Certified correlations of a spin-½ Heisenberg strip with four sites, one square and one pendant spin per cell

Each cell n ∈ ℤ has spins aₙ, bₙ, cₙ and dₙ of length ½ (ħ = 1), and

H = Σₙ [0.5 (aₙ·bₙ + bₙ·aₙ₊₁ + cₙ·dₙ) + aₙ·cₙ + cₙ·aₙ₊₁].

Bound the mean of O = dₙ·aₙ₊₁, averaged over n, in every ground state, and then other correlations.

Bounds, including those on probabilities, are rounded outwards (lower ones down, upper ones up). Widths and probabilities come from the printed bounds.

The spectrum of O runs from −0.75 to 0.25. A matrix-product state of bond dimension χ = 48 has energy at most U = −1.2827 per cell. A ground state of H is a trial state for H + tΣₙO, so if that operator's energy is at least L(t), then t⟨O⟩ ≥ L(t) − U.

For t = 0.5, that operator is the sum of the translates of

K = 0.02 a₁·b₁ + 0.48 a₂·b₂ + 0.5 b₁·a₂ + 0.36 a₁·c₁ + 0.64 a₂·c₂ + c₁·a₂ + 0.5 c₁·d₁ + 0.5 d₁·a₂.

The sectors of K begin at −1.2378 for total spin ½, −1.2382 for 3/2, −0.953 for 5/2 and 1 for 7/2. So ⟨O⟩ ≥ (−1.239 + 1.2827)/0.5 ≥ 0.087.

Averaged over translations, any state's density matrix on the consecutive sites b₁, c₁, d₁, a₂, b₂, c₂, d₂, a₃, b₃, c₃, d₃ (written b₁…d₃) has equal marginals on its first and last seven spins. Minimizing the energy over all such matrices, at round values of t picked with hindsight from the optimization below, gives:

t | L(t) | ⟨O⟩
−20 | −6.278 | ≤ 0.250
−10 | −3.780 | ≤ 0.250
−5 | −2.534 | ≤ 0.251
0.2 | −1.2602 | ≥ 0.112
0.5 | −1.195 | ≥ 0.175
1 | −1.296 | ≥ −0.014

With t optimized for each side, and shown rounded, the interval closes as follows. Each row rests on separate certificates, which are not printed. At infinite t, H drops out, which leaves a bound on O alone, such as an end of its spectrum. Widths are fractions of the operator's spectral range.

best cluster tried of each length, by L(0) | L(0) | best t (lower, upper) | ⟨O⟩ | width | time
a₁…a₂ | −1.551 | 0.8003, −∞ | −0.410 to 0.25 | 66% | 0.2 s
b₁…c₂ | −1.422 | 0.842, −∞ | 0.027 to 0.25 | 22% | 0.05 s
a₁…c₂ | −1.352 | 0.523, −∞ | 0.107 to 0.25 | 14% | 0.07 s
d₁…c₃ | −1.348 | 0.52, −∞ | 0.108 to 0.25 | 14% | 0.1 s
b₁…b₃ | −1.319 | 0.46, −∞ | 0.132 to 0.25 | 12% | 0.2 s
b₁…c₃ | −1.307 | 0.488, −12 | 0.167 to 0.25 | 8.3% | 0.5 s
b₁…d₃ | −1.307 | 0.50, −12 | 0.175 to 0.25 | 7.5% | 2 s

Without any U, b₁…d₃ allows −0.75 to 0.25; with U = −0.87499 (χ = 1), −0.421 to 0.25; with U = −1.207 (χ = 2), 0.039 to 0.25; with U = −1.265 (χ = 4), 0.141 to 0.25; with U = −1.2786 (χ = 8), 0.167 to 0.25.

The same method bounds other means. The last two columns, from the density matrix that gives L(0) and from the trial state, are uncertified.

operator | spectral range | proved on b₁…d₃ | width | at L(0) | trial state
aₙ·bₙ | 1 | −0.466 to −0.226 | 24% | −0.349 | −0.341
aₙ·cₙ | 1 | −0.476 to −0.254 | 22% | −0.367 | −0.361
cₙ·dₙ | 1 | −0.555 to −0.323 | 23% | −0.447 | −0.438
bₙ·cₙ | 1 | 0.183 to 0.25 | 6.7% | 0.237 | 0.233
dₙ·aₙ₊₁ | 1 | 0.175 to 0.25 | 7.5% | 0.232 | 0.221
bₙ·dₙ | 1 | −0.509 to −0.155 | 35% | −0.340 | −0.309
dₙ·bₙ₊₁ | 1 | −0.492 to −0.123 | 37% | −0.314 | −0.267
cₙ·bₙ₊₁ | 1 | 0.131 to 0.245 | 11% | 0.211 | 0.190
dₙ·cₙ₊₁ | 1 | −0.329 to −0.087 | 24% | −0.208 | −0.187

These averages over n have consequences. The spins aₙ and cₙ are entangled for at least some n, as −0.254 < −0.25, the limit for separable states, and form a singlet with mean probability 50.4 to 72.6%. The spins cₙ and dₙ are entangled for at least some n, as −0.323 < −0.25, and form a singlet with mean probability 57.3 to 80.5%.